Zero-point energy of FMgI with the exact kinetic energy

In FMgI, let ρ₁ and ρ₂ be the vectors from the central Mg to F and I, in units of 1.751 and 2.534 Å, and θ the angle between them. Put uᵢ = 1/|ρᵢ|, zᵢ = 1 − uᵢ and d = cos θ + 1. With the commonest isotopes and the centre of mass removed, in cm⁻¹,

H = −0.2894∇₁² − 0.02069∇₂² − (0.4788∇₁ + 0.3308∇₂)² + V₁ + V₂ + (0.2894u₁² + 0.02069u₂²)(24000d + 22000d²) + W,
V₁ = 260000z₁² − 236000z₁³ + 3000000z₁⁶,
V₂ = 227000z₂² − 317000z₂³ + 20000000z₂⁶,
W = 11000z₁z₂.

The potential was fitted to B3LYP/def2-TZVPP gradients near equilibrium, except for the sixth powers, which were added to keep each Vᵢ above most of its quadratic term. The rounded numbers define H. Bound the lowest of its levels E₀ ≤ E₁ ≤ … with zero angular momentum. All claims are about this model, not about experiment.

Bounds, including any figure marked "at least", are rounded outwards (lower ones down, upper ones up), and the coefficients of inequalities in the safe direction. Gaps and percentages come from the printed bounds.

Three steps lead to a solvable operator below H. The term with the sum of gradients is the central Mg atom's kinetic energy, which is nonnegative and is dropped. By Sturm's theorem V₁ ≥ 212000z₁² and V₂ ≥ 189000z₂². And completing squares, 11000z₁z₂ ≥ −2930z₁² − 10400z₂².

At zero angular momentum ψ depends only on the lengths ρᵢ and on c = cos θ, and on ρ₁ρ₂ψ each −∇ᵢ² acts as −∂²/∂ρᵢ² + uᵢ²L², with L² = −∂_c(1 − c²)∂_c. What is left therefore separates, since both bonds see the same angular operator L² + 24000d + 22000d². Its lowest levels λ are at least 219.49 and 662.05, as found in Legendre polynomials with the potential among high degrees replaced by its minimum.

Each bond is then a Kratzer problem k(−∂²/∂ρ² + λu²) + Dz², with levels D(1 − g/n²) for g = D/k and n = v + ½ + √(g + λ + ¼), v = 0, 1, …. For Mg–F, k = 0.2894 and D = 212000 − 2930 = 209070, so g ≈ 722426 and the lowest has n − √g ≈ 0.629256 and an energy of at least 309.22. For Mg–I, k = 0.02069 and D = 189000 − 10400 = 178600, so g ≈ 8632190 and the lowest has n − √g ≈ 0.537395 and an energy of at least 65.31. Adding the two bonds' energies at the same λ, for quanta (v₁, v₂, angular), gives E₀ ≥ 374.53 from (0, 0, 0), E₁ ≥ 495.98 from (0, 1, 0), E₂ ≥ 511.37 from (0, 0, 1) and E₃ ≥ 617.3 from (0, 2, 0) (300 ms).

That bound on E₀ is 257 under the best upper bound below, or 41% of E₀. In the best trial state below (uncertified), the central atom's kinetic energy accounts for 163 of it, the lowered stretching curves for 45 and the cross terms for 4; the other 45 is gained by relaxing the state.

Temple's inequality needs a bound on E₁ above E₀ ≈ 631.6, and 495.98 is below it. Call the separable operator H₀. The levels of H₀ + t(H − H₀) rise with t, so a lower bound at one t holds at all larger t, and for H. If at some t a level's Ritz value is under the known bound on the next, Lehmann's method bounds that level and all lower ones from below. Starting from the separable state (0, 3, 0), with 520 functions (26 s):

t | known | Ritz value of the level beneath, at this t | new bounds
0.12 | E₆ ≥ 738.5 | 726.8 | E₅ ≥ 726.8, E₃ ≥ 719.5
0.42 | E₃ ≥ 719.5 | 706.1 | E₂ ≥ 706.1
0.44 | E₂ ≥ 706.1 | 692.3 | E₁ ≥ 692.3

Now take ρ₁^709 exp(−708ρ₁) ρ₂^1322.1 exp(−1321ρ₂) (1 − cos θ)^124 times a polynomial in ρ₁, ρ₂ and cos θ. All integrals are rational multiples of its norm (3.3 s). The Ritz energy ε is an upper bound, and with E₁ ≥ 692.3 and the variance σ², Temple's lower bound is ε − σ²/(692.3 − ε), provided that the denominator is positive.

degree | functions | ε | σ² | Temple's bound | gap/E₀
0 | 1 | 657.9 | 25020 | below 0 | –
2 | 10 | 633.3 | 2678 | 587.9 | 7.2%
4 | 35 | 631.7 | 242.5 | 627.6 | 0.65%
6 | 84 | 631.56 | 20.76 | 631.21 | 0.055%
8 | 165 | 631.551 | 1.803 | 631.520 | 0.0049%
10 | 286 | 631.5501 | 0.1580 | 631.5474 | 0.00043%

So 631.5474 ≤ E₀ ≤ 631.5501 for FMgI. The harmonic frequencies of this H are 762.751, 262.268, 119.881 and 119.881, and half their sum, 632.3905, is too high by at least 0.84. The best state has ⟨z₁⟩ = 0.00267, ⟨z₂⟩ = 0.00143 and ⟨d⟩ = 0.0079, uncertified.

Gaps and ratios use the printed bounds unless stated. Intermediate decimals and uncertified values are each rounded from full precision, but the half sum and the gain from relaxing use the printed ones. The final lower bound is the row of degree 10.